A Peierls distortion of the Hubbard model on the stub chain at n = 2/3

Spin-½ electrons move on an infinite one-dimensional lattice with sites A, B, C, D, E and F in each cell. Each cell's bonds, with the far end's cell offset in brackets, are of two types:
  α (backbone): A–B, B–D, D–E, E–A(1)
  β (stubs): A–C, D–F
Coordination numbers are 3 for A and D, 2 for B and E, and 1 for C and F.

  H = −Σ_bonds t T_ij + Σ_sites U d_i,

with T_ij = Σ_σ (c†_iσ c_jσ + h.c.), n_i = n_i↑ + n_i↓ and d_i = n_i↑ n_i↓. Here t = 1 and U = 16. There are n = 2/3 electrons per site, or 4 per cell, and e is the ground-state energy per site. A static distortion multiplies t by 1 + u on A–B and B–D, and by 1 − u on D–E and E–A(1), at an elastic cost Ku² per site, with |u| ≤ 1. For which K does the minimum of Φ = e(u) + Ku² provably lie at u ≠ 0, and where?

Bounds on e, Φ and |u| are rounded outwards (lower ones down, upper ones up), and the limits on K down. Gaps come from the printed numbers.

Lower bounds come from Anderson's argument. In a symmetry-averaged state equivalent terms have equal means, so one cell of H − μ Σ n_i has the same mean as any cluster operator h with the same total coefficient for each type of term. That mean is at least the lowest level of h over all particle numbers. The equivalent sites are A ~ D, B ~ E and C ~ F. At u ≠ 0 only the symmetries that keep the distortion count, so some types split. The coefficients are optimized on the sites B0 D0 E0 F0, and then on A0 B0 D0 E0 F0 A1 B1, there with T_ij and S_i·S_j allowed on further pairs (S_i the spin at i), in 5 s a point. Sites are named by position, so B1 is site B of cell 1. Upper bounds are from matrix-product states of bond dimension up to 56. The gap between the two is given relative to the energy 0.6282 that the undistorted trial state gains over uncorrelated sites, filled at random so as to minimize just the on-site terms. These have energy 0.

At u = 0, with sites numbered from 1 as listed, the coefficients on four sites, at μ = 0.44, round to
  h = −4(T_12 + T_23)/2 − 2 T_24 + 32 d_2 + 32(d_1 + d_3)/2 + 32 d_4 − 0.88 n_2 − 0.88(n_1 + n_3)/2 − 0.88 n_4.
With 0, 1, 2, … electrons the lowest levels are about 0.00, −4.21, −5.879, −5.879, −3.94, 11.16, 27.48, 57.36, 90.72. The proved minimum gives e ≥ [−5.8789 + 0.44 × 4]/6 ≥ −0.6865.

At u = 0.5, the coefficients on four sites, at μ = 0.24, round to
  h = −3 T_12 − T_23 − 2 T_24 + 32 d_2 + 16 d_1 + 32 d_4 + 16 d_3 − 0.48 n_2 − 0.24 n_1 − 0.48 n_4 − 0.24 n_3.
The levels are about 0.00, −4.14, −5.407, −5.405, −3.22, 12.34, 28.97, 59.30, 93.12. The proved minimum gives e ≥ [−5.4070 + 0.24 × 4]/6 ≥ −0.7412. A separate certificate, not shown, has less rounded coefficients, and its own minimum over all particle numbers gives −0.7411.

The table's other lower bounds, including all those on 7 sites, come from separate certificates that are not shown. Unless stated otherwise, what follows uses the better lower bound in each row.
u | lower bound, 4 sites | lower bound, 7 sites | upper bound | gap
0 | −0.6865 | −0.6532 | −0.6282 | 4.0%
0.1 | −0.6897 | −0.6557 | – | –
0.2 | −0.6974 | −0.6583 | −0.6318 | 4.2%
0.3 | −0.7088 | −0.6622 | −0.6367 | 4.1%
0.4 | −0.7233 | −0.6678 | −0.6448 | 3.7%
0.5 | −0.7411 | −0.6757 | −0.6561 | 3.1%
0.6 | −0.7618 | −0.6864 | −0.6705 | 2.5%
0.8 | −0.8124 | −0.7202 | −0.7089 | 1.8%
1 | −0.8763 | −0.7716 | – | –

The lattice distorts if some trial state has Φ below the lower bound at u = 0:
  u = 0.2: −0.6318 is too high
  u = 0.3: −0.6367 is too high
  u = 0.4: −0.6448 is too high
  u = 0.5: (−0.6532 + 0.6561)/0.5² proves it for K < 0.011
  u = 0.6: (−0.6532 + 0.6705)/0.6² proves it for K < 0.048
  u = 0.8: (−0.6532 + 0.7089)/0.8² proves it for K < 0.087
So u ≠ 0 for every K < 0.087. The bound from four sites would reach K < 0.035. If the trial energy at u = 0 were exact, the limit would be 0.126.

A symmetry reverses u, and e is concave in u since H is linear in it. So between grid points e lies above the chords of the lower bounds. At K = 0.07 the best trial state has Φ ≤ −0.7089 + 0.07 × 0.8² ≤ −0.6641.
range of u | slope of the chord | Φ is at least | verdict
0 to 0.1 | −0.025 | −0.6550 | excluded
0.1 to 0.2 | −0.026 | −0.6556 | excluded
0.2 to 0.3 | −0.039 | −0.6560 | excluded
0.3 to 0.4 | −0.056 | −0.6566 | excluded
0.4 to 0.5 | −0.079 | −0.6582 | excluded
0.5 to 0.6 | −0.107 | −0.6612 | excluded
0.6 to 0.8 | −0.169 | −0.6754 | possible
0.8 to 1 | −0.257 | −0.7016 | possible
Solving for the crossings, and rounding outwards, leaves 0.63 ≤ |u| ≤ 1.

At K = 0.048, u = 0.8 gives Φ ≤ −0.6781, which leaves 0.68 ≤ |u| ≤ 1. At K = 0.1, u = 0.8 gives Φ ≤ −0.6449, which leaves every u. At K = 0.4, u = 0 gives Φ ≤ −0.6282, which leaves |u| ≤ 0.29.